Ground-state bootstrap of a Kerr oscillator

A bosonic mode a has, with no cut-off on the number of quanta,
  H = a†²a² − a†a − 0.25(a†²a + a†a²).
Bound its lowest eigenvalue E₀ on both sides.

Bounds, including derived ones, are rounded outwards (lower ones down, upper ones up). Widths, growth factors and percentages come from the printed numbers.

Means are taken in a ground state, averaged over complex conjugation, so they are real. The equation of motion is
  [a, H] = 2a†a² − 0.5a†a − 0.25a² − a
For y(m, n) = ⟨a†ᵐaⁿ⟩, stationarity is the recursion
  2(m − n) y(m + 1, n + 1) − 0.25(m − 2n) y(m + 1, n) − 0.25(2m − n) y(m, n + 1) + (m − n)(m + n − 2) y(m, n) + 0.25n(n − 1) y(m, n − 1) − 0.25m(m − 1) y(m − 1, n) = 0
Some of its first cases, as ⟨[O, H]⟩ = 0, are
  O = a: 2⟨a†a²⟩ − 0.25⟨a²⟩ − 0.5⟨a†a⟩ − ⟨a⟩ = 0
  O = a²: 4⟨a†a³⟩ − 0.5⟨a³⟩ − ⟨a†a²⟩ − 0.5⟨a⟩ = 0
  O = a†a²: 2⟨a†²a³⟩ − 0.75⟨a†²a²⟩ + ⟨a†a²⟩ − 0.5⟨a†a⟩ = 0
  O = a³: 6⟨a†a⁴⟩ − 0.75⟨a⁴⟩ − 1.5⟨a†a³⟩ + 3⟨a³⟩ − 1.5⟨a²⟩ = 0
No operator lowers the ground energy, so ⟨O†[H, O]⟩ ≥ 0:
  O = a: −2⟨a†²a²⟩ + 0.75⟨a†a²⟩ + ⟨a†a⟩ ≥ 0
  O = a†: 2⟨a†²a²⟩ − 0.75⟨a†a²⟩ + 3⟨a†a⟩ − ⟨a⟩ − 1 ≥ 0
  O = a†a: 0.25⟨a†a²⟩ ≥ 0
  O = a²: −4⟨a†³a³⟩ + 1.5⟨a†²a³⟩ + 0.5⟨a†a²⟩ ≥ 0
  O = a†²: 4⟨a†³a³⟩ − 1.5⟨a†²a³⟩ + 24⟨a†²a²⟩ − 7.5⟨a†a²⟩ + 24⟨a†a⟩ − 6⟨a⟩ ≥ 0

For a short certificate, H equals −1.15 + v†Gv, where the positive pivots of G's Gaussian elimination show that it is a sum of squares:
  v = (a†a, a, a†, 1), G = [1, 0.0045, −0.2545, −1.034; 0.0045, 0.00198, 0, −0.00721; −0.2545, 0, 0.06602, 0.26171; −1.034, −0.00721, 0.26171, 1.08398], pivots ≈ 1.0, 0.0020, 5.8×10⁻⁴, 0.011
So E₀ ≥ −1.15. With squares only, the optimum has ⟨(a†a − 1)(a†a − 2)⟩ = −0.012, which no whole number of quanta allows. Imposing (a†a − 1)(a†a − 2) ≥ 0 and (a†a − 2)(a†a − 3) ≥ 0, chosen near the mean number of quanta that diagonalization gives, closes 21% of its distance from the best upper bound found below.

By themselves, squares O†O with O above degree 2 add nothing, since their leading terms can't cancel. They count in the rows that impose both ⟨O†O⟩ ≥ 0 and ⟨O†[H, O]⟩ ≥ 0, which do not use the products. The table has the least and greatest ⟨H⟩ that the constraints allow, for all O up to a degree, from exactly checked semidefinite duals. The width between them is relative to 0.614, the best upper bound's gain over the best coherent state, whose energy is about −0.519.

constraints | free moments | lower | upper | width | seconds
squares only | 8 | −1.133924 | none | — | 0.01
squares and such products | 8 | −1.133733 | none | — | 0.02
both, degree 2 | 7 | −1.13388 | −0.350 | 1.3 | 0.03
both, degree 3 | 10 | −1.13317 | −1.035 | 0.16 | 0.05
both, degree 4 | 13 | −1.133032000 | −1.133031999 | 1.6×10⁻⁹ | 0.1

A trial state with 70 oscillator states gives E₀ ≤ −1.133031999. With constraints left out at degree 3, each bound's distance from the opposite end of the best interval, [−1.133032000, −1.133031999], grows by the factor in brackets:

restriction | lower | upper
O above degree 2 only annihilates | −1.13383 (×5.8) | −0.410 (×7.4)
O above degree 2 has at most one creation operator | −1.13383 (×5.8) | −0.410 (×7.4)
⟨O†[H, O]⟩ ≥ 0 only to degree 2, stationarity kept | −1.13383 (×5.8) | −0.410 (×7.4)
⟨O†O⟩ only to degree 2 | −1.13382 (×5.7) | −1.015 (×1.2)

With ⟨H⟩ at most the trial state's energy, the constraints bound other means, beside uncertified values.

mean of | certified at degree 3 | an optimum with squares only
a†a | [1.136, 1.156] | 1.16
a†²a² | [0.285, 0.309] | 0.32
a† + a | [1.0259, 1.0346] | 1.04
a†² + a² | [0.3921, 0.4006] | 0.34

The best coherent state, rounded to a = 0.9, gives E₀ ≤ −0.518. On the Fock states |1⟩, |2⟩, |3⟩, |4⟩,
  H = [−1, −0.25√2, 0, 0; −0.25√2, 0, −0.5√3, 0; 0, −0.5√3, 3, −1.5; 0, 0, −1.5, 8],
and the vector (1, 0.38, 0.08, 0.01) gives E₀ ≤ −1.13281. The ratio ⟨a†²a²⟩/⟨a†a⟩² is in [0.213, 0.240], so the number distribution is narrower than Poisson's.